19 + 1 unequal charges on the sphere S² with the inverse-cube repulsion 1/r³

20 classical particles lie on the unit sphere in ℝ³: 19 of kind A with charge q = 1 and 1 of kind B with charge q = 4. A pair at chord distance r has the energy qq′ times 1/r³. Enclose the lowest total energy E₀.

Bounds are rounded outwards (lower ones down, upper ones up). Unless stated otherwise, gaps come from the printed bounds.

With t = x·y = 1 − r²/2, two unit charges have f(t) = 1/(2 − 2t)^(3/2). The zonal polynomials of S² are P₁ = t, P₂ = (3t² − 1)/2, P₃ = (5t³ − 3t)/2, P₄ = (35t⁴ − 30t² + 3)/8, … By the addition theorem, Σ_ij z_i z_j P_k(t_ij) ≥ 0 for any weights z.

First take z = q. Then any h = Σ c_k P_k ≤ f with c₁, c₂, … ≥ 0 gives E₀ ≥ [529c₀ − 35h(1)]/2, as Σq = 23 and Σq² = 35. That is the Delsarte–Yudin problem for M = 529/35 ≈ 15.114 equal particles. If their low multipoles vanished, a particle's partners would have Σ t^j = M⟨t^j⟩ − 1, with the uniform average ⟨t^j⟩, that is −1, 4.0381, −1, 2.0229, −1, 1.1592, … The best h of degree m touches f at the nodes t of their Gauss or Radau rule, with weights w, and proves 17.5 Σ w f. The table uses the unrounded t and w.
m | t (w) | f(t) | lower bound
1 | −0.071 (14.11) | 0.3191 | 78.8
2 | −1 (3.47), 0.232 (10.65) | 0.1250, 0.5250 | 105.4
3 | −0.620 (6.8), 0.441 (7.31) | 0.1714, 0.8449 | 128.5
4 | −1 (1.44), −0.384 (6.8), 0.521 (5.87) | 0.1250, 0.2171, 1.066 | 138.4
5 | −0.834 (3.15), −0.212 (5.81), 0.555 (5.15) | 0.1424, 0.2650, 1.191 | 142.1

A single h touches f at the same t for all pairs, whatever their charges. Instead give pairs of the kinds a and b their own h_ab = c_ab + Σ G_k[a, b] P_k ≤ f. If the matrices G_k are positive semidefinite, each multipole term T_k = ½ Σ_ij q_i q_j G_k[a_i, a_j] P_k(t_ij) is nonnegative, and E is a constant plus Σ_pairs qq′(f − h_ab) + Σ T_k. A certificate of degree 4, checked in interval arithmetic, is
h_AA = 0.8689 + 1.654 P₁ + 1.494 P₂ + 0.992 P₃ + 0.408 P₄
h_AB = 0.7129 + 1.124 P₁ + 0.831 P₂ + 0.401 P₃ + 0.106 P₄
The lone B has no pair of its own, and G_k[B, B] = 0.764, 0.463, 0.163, 0.028. The G_k pass an exact positivity test, with determinants 0.00028, 0.0012, 0.00090, 0.00019. The constant is qq′c_ab for each pair, less ½q² Σ_k G_k[a, a] for each particle:
E₀ ≥ 171 × 0.8689 + 76 × 0.7129 − 9.5 × 4.548 − 8 × 1.418 = 148.2123.

Semidefinite programs give the best certificates. The middle columns are the dual optimum's nearest shell with at least 0.05 partners, as t (partners), and are uncertified.
degree | A around A | A around B | lower bound | seconds
1 | −0.029 (18) | −0.157 (19) | 79.4 | 0.04
2 | 0.286 (13.58) | 0.112 (14.42) | 107.4 | 0.07
4 | 0.6 (7.18) | 0.355 (8.85) | 148.3 | 0.1
5 | 0.658 (5.7) | 0.391 (8.35) | 157.52 | 0.1
7 | 0.677 (5.04) | 0.487 (6.25) | 161.43 | 0.2
12 | 0.679 (4.98) | 0.491 (6.17) | 161.59 | 0.3
20 | 0.679 (4.97) | 0.492 (6.15) | 161.61 | 0.7

The best of 800 numerical descents (point group Cs) has its nearest pairs in these ranges (up to four in a row).
pairs | t (partners) | energy of all such pairs
A around A | 0.73 to 0.52 (4.84), 0.45 to 0.41 (0.21), 0.34 (0.21), 0.27 to −0.12 (5.68) | 127.82
A around B | 0.53 to 0.45 (5), 0.38 (2), −0.19 to −0.2 (4), −0.29 (2) | 35.30
So 161.61 ≤ E₀ ≤ 163.12. Relative to the upper bound, the gap is 13% with a single h of degree 5, and with matrices 51% at degree 1, 34% at 2, 9.1% at 4, 3.4% at 5, 1.0% at 7, 0.94% at 12 and 0.93% at 20.

From unrounded values, the last gap comes from f − h on AA pairs (39%), T₇ (18%), f − h on AB pairs (11%), T₄ (10%) and other terms, each no larger (22% in all). In the degree-20 certificate, the top eigenvectors of G₁, G₂, …, times the charges, weight a B 2.42, 1.91, 1.35, 0.7, 0.02, −0.74, −1.69 times as much as an A, against the charge ratio 4.